Critical couplings of the tail 1/r⁶ − 1/r¹⁰ outside a hard core, from Birman–Schwinger traces

In the continuum in three dimensions, H = −∇² − g v(r) (ħ = 1, mass ½), with v(r) = 1/r⁶ − 1/r¹⁰ outside a hard core at r = 1, where the wavefunction vanishes. Bound states with ℓ = 3 appear at couplings g₁ < g₂ < …. Bound the first two from the sums Tₙ = Σⱼ gⱼ⁻ⁿ, then repeat for ℓ = 4 and for ℓ = 5.

Bounds are rounded outwards (lower ones down, upper ones up). Percentages come from the printed numbers.

At zero energy the decaying radial function is f/r⁴, with f″ − 6f′/r = −g v f and f(∞) = 1. It fits the core when the Jost function D(g) = f(1) vanishes. In f = Σ(−g)ⁿfₙ, with f₀ = 1, the step from v fₙ to fₙ₊₁ turns r^(−p) into r^(2−p)/((p − 2)(p + 5)). With D = Σ(−g)ⁿdₙ:

v f₀ = 1/r⁶ − 1/r¹⁰
f₁ = 1/(44r⁴) − 1/(120r⁸)
d₁ = 1/44 − 1/120 = 19/1320 ≈ 0.01439394
v f₁ = 1/(44r¹⁰) − 41/(1320r¹⁴) + 1/(120r¹⁸)
f₂ = 1/(5280r⁸) − 41/(300960r¹²) + 1/(44160r¹⁶)
d₂ = 1/5280 − 41/300960 + 1/44160 = 2099/27688320 ≈ 0.00007580814
d₃ ≈ 2.096030×10⁻⁷, d₄ ≈ 3.582469×10⁻¹⁰, d₅ ≈ 4.164751×10⁻¹³, d₆ ≈ 3.508472×10⁻¹⁶

Decimals are shown rounded, and later steps use unrounded values. D is the determinant Π(1 − g/gⱼ) of a positive kernel, so T₁ = d₁, T₂ = d₁T₁ − 2d₂, and so on by Newton's identities:

T₂ = 361/1742400 − 2099/13844160 = 1763/31726200 ≈ 0.00005556921
T₃ = 1763/2204136000 − 2099/1923609600 + 194303/309001651200 ≈ 3.374911×10⁻⁷
T₄ ≈ 4.857826×10⁻⁹ − 4.212599×10⁻⁹ + 3.017013×10⁻⁹ − 1.432987×10⁻⁹ ≈ 2.229253×10⁻⁹
T₅ ≈ 1.507642×10⁻¹¹, T₆ ≈ 1.027349×10⁻¹³

Positivity means Tₙ^(−1/n) < g₁ < Tₙ₋₁/Tₙ. By Bonferroni's inequalities, the first zero of D cut off at order n is a lower bound for odd n and an upper one for even n. A validated node count gives 146.1734 < g₁ < 146.1735, and brackets give each printed bound's relative error, from the middle of that interval.

n | Tₙ^(−1/n) | Tₙ₋₁/Tₙ | zero at order n
1 | 69 (53%) | none | 69 (53%)
2 | 134 (8.3%) | 260 (78%) | none
3 | 143.6 (1.8%) | 165 (13%) | 120 (18%)
4 | 145.53 (0.44%) | 151.4 (3.6%) | none
5 | 145.99 (0.13%) | 147.9 (1.2%) | 144.7 (1.0%)
6 | 146.121 (0.036%) | 146.76 (0.40%) | 146.33 (0.11%)

Four traces also define a 2×2 Ritz problem, (T₁ − gT₂)(T₃ − gT₄) = (T₂ − gT₃)², or g² − 1336.356g + 177386.4 = 0. Its roots G₁ ≈ 149.453 and G₂ ≈ 1186.9 give g₁ ≤ 149.5, 1.6 times closer than T₃/T₄, and g₂ ≤ 1187. Taking G₂⁻⁴ ≈ 5.04×10⁻¹³ out of T₄ raises that trace's bound from 145.5325 to g₁ ≥ 145.5407, which removes 1.3% of its error. Taking G₁⁻² ≈ 0.000044770 out of T₂ gives g₂ ≥ 304, which is 26% below the node count's g₂ ≈ 408.39.

For ℓ = 4, the divisor is (p − 2)(p + 7):
v f₀ = 1/r⁶ − 1/r¹⁰
f₁ = 1/(52r⁴) − 1/(136r⁸)
d₁ = 1/52 − 1/136 = 21/1768 ≈ 0.01187783
v f₁ = 1/(52r¹⁰) − 47/(1768r¹⁴) + 1/(136r¹⁸)
f₂ = 1/(7072r⁸) − 47/(445536r¹²) + 1/(54400r¹⁶)
d₂ = 1/7072 − 47/445536 + 1/54400 = 2419/44553600 ≈ 0.00005429415
d₃ = 1957/14577024000, d₄ ≈ 2.092913×10⁻¹⁰
T₂ = 441/3125824 − 2419/22276800 = 19997/615396600 ≈ 0.00003249449
T₃ = 19997/51810532800 − 2419/3750988800 + 1957/4859008000 ≈ 1.438245×10⁻⁷
T₄ ≈ 1.708322×10⁻⁹ − 1.764261×10⁻⁹ + 1.594627×10⁻⁹ − 8.371653×10⁻¹⁰ ≈ 7.015227×10⁻¹⁰
Then g² − 1734.035g + 309187.8 = 0, so 194.3 ≤ g₁ ≤ 201.8 and, from T₃, 356 ≤ g₂ ≤ 1533.

For ℓ = 5, the divisor is (p − 2)(p + 9):
v f₀ = 1/r⁶ − 1/r¹⁰
f₁ = 1/(60r⁴) − 1/(152r⁸)
d₁ = 1/60 − 1/152 = 23/2280 ≈ 0.01008772
v f₁ = 1/(60r¹⁰) − 53/(2280r¹⁴) + 1/(152r¹⁸)
f₂ = 1/(9120r⁸) − 53/(629280r¹²) + 1/(65664r¹⁶)
d₂ = 1/9120 − 53/629280 + 1/65664 = 307/7551360 ≈ 0.00004065493
d₃ ≈ 9.077791×10⁻⁸, d₄ ≈ 1.299200×10⁻¹⁰
T₂ = 529/5198400 − 307/3775680 = 917/44836200 ≈ 0.00002045222
T₃ = 917/4444632000 − 307/748569600 + 53551/196637414400 ≈ 6.853452×10⁻⁸
T₄ ≈ 6.913570×10⁻¹⁰ − 8.314837×10⁻¹⁰ + 9.157421×10⁻¹⁰ − 5.196800×10⁻¹⁰ ≈ 2.559354×10⁻¹⁰
Then g² − 2195.707g + 508055.9 = 0, so 250.0 ≤ g₁ ≤ 263 and, from T₃, 420 ≤ g₂ ≤ 1933.

In these two cases node counts give g₁ ≈ 195.65 and 252.50, and g₂ ≈ 490.33 and 579.65, so g₂/g₁ goes from 2.79 to 2.51 and 2.30. Bargmann's 1/T₁ now falls short of g₁ by 57% and 61%, and T₂^(−1/2) by 10% and 12%. Since 263 < 304, the first ℓ = 5 level binds before the second ℓ = 3 level.